Consistent marginals for the spin-(3/2, 1) Heisenberg ladder with staggered dimerization

Each cell n ∈ ℤ has spins aₙ and bₙ of lengths 3/2 and 1 (ħ = 1), and

H = Σₙ [bₙ·aₙ₊₁ + 0.5 aₙ·bₙ₊₁ − 1.5 aₙ·bₙ].

Bound the ground-state energy per cell, e, by requiring a cluster's density matrix to look translation invariant.

Gaps and percentages come from the printed, rounded numbers, unless stated otherwise.

On the consecutive sites a₁, b₁, a₂, b₂, a₃ (written a₁…a₃), sharing each term equally among its copies gives

K = (1/2) (b₁·a₂ + b₂·a₃ + a₁·b₂) − (3/4) (a₁·b₁ + a₂·b₂),

whose translates add up to H. The lowest sectors of K begin at −4.681 for total spin ½ (15 multiplets), −5.1918 for 3/2 (24) and −4.703 for 5/2 (24). So e ≥ −5.1918 (bounds are verified and rounded outwards). Averaged over translations, the true state has the same reduced density matrix (marginal) on a₁b₁a₂ and a₂b₂a₃, and minimizing ⟨K⟩ under that condition raises the bound to −5.1521. To see what matters, each row below requires one more operator to have the same mean on all its copies in the cluster. Each was picked for its gain and simplicity, from up to 13 tried at that step.

operator | copies' means in the previous optimal density matrix | e ≥ | part of the full gain so far | lost if only this row is dropped (from unrounded values)
bₙ·aₙ₊₁ | −2.17, −1.95 | −5.1712 | 52% | 82%
aₙ·bₙ | 1.474, 1.441 | −5.1550 | 93% | 44%
aₙ·aₙ₊₁ | −2.61, −2.77 | −5.1522 | 99.7% | 7%

The multipliers of these conditions add terms that cancel between translates. Rounded, they give the certificate

K′ = 0.25 b₁·a₂ + 0.75 b₂·a₃ + 0.5 a₁·b₂ + 0.15 a₁·b₁ − 1.65 a₂·b₂ + 0.05 a₁·a₂ − 0.05 a₂·a₃.

The lowest sectors of K′ begin at −5.130 for total spin ½, −5.15331 for 3/2 and −4.677 for 5/2. So e ≥ −5.1534. The last row's −5.1522 uses the multipliers before rounding, and the full −5.1521 uses all the conditions, in separate certificates.

Matrix-product states of bond dimension χ give e ≤ −4.764 (χ = 2), −4.918 (χ = 4), −4.950 (χ = 8), −4.960 (χ = 16) and −4.963 (χ = 32). The best product state found has −4.500, so the correlation energy is about 0.463. The table's three lower bounds impose no condition, equal means for the terms of H, and equal marginals. The gap from the third to −4.963 is given relative to the correlation energy.

best cluster tried of each length | states | no condition | terms of H | marginals | gap | time
a₁…b₂ | 144 | −5.613 | −5.613 | −5.613 | 140% | 0.4 s
a₁…a₃ | 576 | −5.1918 | −5.1550 | −5.1521 | 41% | 0.2 s
a₁…b₃ | 1728 | −5.120 | −5.088 | −5.075 | 24% | 0.4 s
b₁…b₄ | 5184 | −5.143 | −5.083 | −5.073 | 24% | 2 s

Hence −5.073 ≤ e ≤ −4.963. The lower bound comes from the marginals on b₁…b₄, by a separate certificate that is not printed. On b₁…b₄, operators outside H close 8% of the gap left at −5.083.

uncertified mean | optimum on 5 spins | on 7 | trial state
bₙ·aₙ₊₁ | −2.032 | −2.027 | −1.968
aₙ·bₙ₊₁ | −1.855 | −1.750 | −1.654
aₙ·bₙ | 1.462 | 1.447 | 1.445
aₙ·aₙ₊₁ | −2.704 | −2.544 | −2.420

The optimum has entropy 2.05 bits on a₁…a₃ but 2.65 on a₁b₁a₂, a drop that no translation-invariant state can have. On b₁…b₄ the drop is 0.84 bits.

With coefficient g on O = aₙ·bₙ, equal marginals within a₁…b₃ and freshly optimized trial states with χ ≤ 16 give:

g | e ≥ | e ≤ | product state | gap | ⟨O⟩ at the optimum | in the trial state
−0.375 | −3.510 | −3.397 | −2.813 | 19% | 1.280 | 1.270
−0.75 | −4.011 | −3.896 | −3.375 | 22% | 1.378 | 1.376
−1.5 | −5.075 | −4.960 | −4.500 | 25% | 1.446 | 1.446
−2.25 | −6.170 | −6.054 | −5.625 | 27% | 1.469 | 1.469
−3 | −7.276 | −7.161 | −6.750 | 28% | 1.480 | 1.480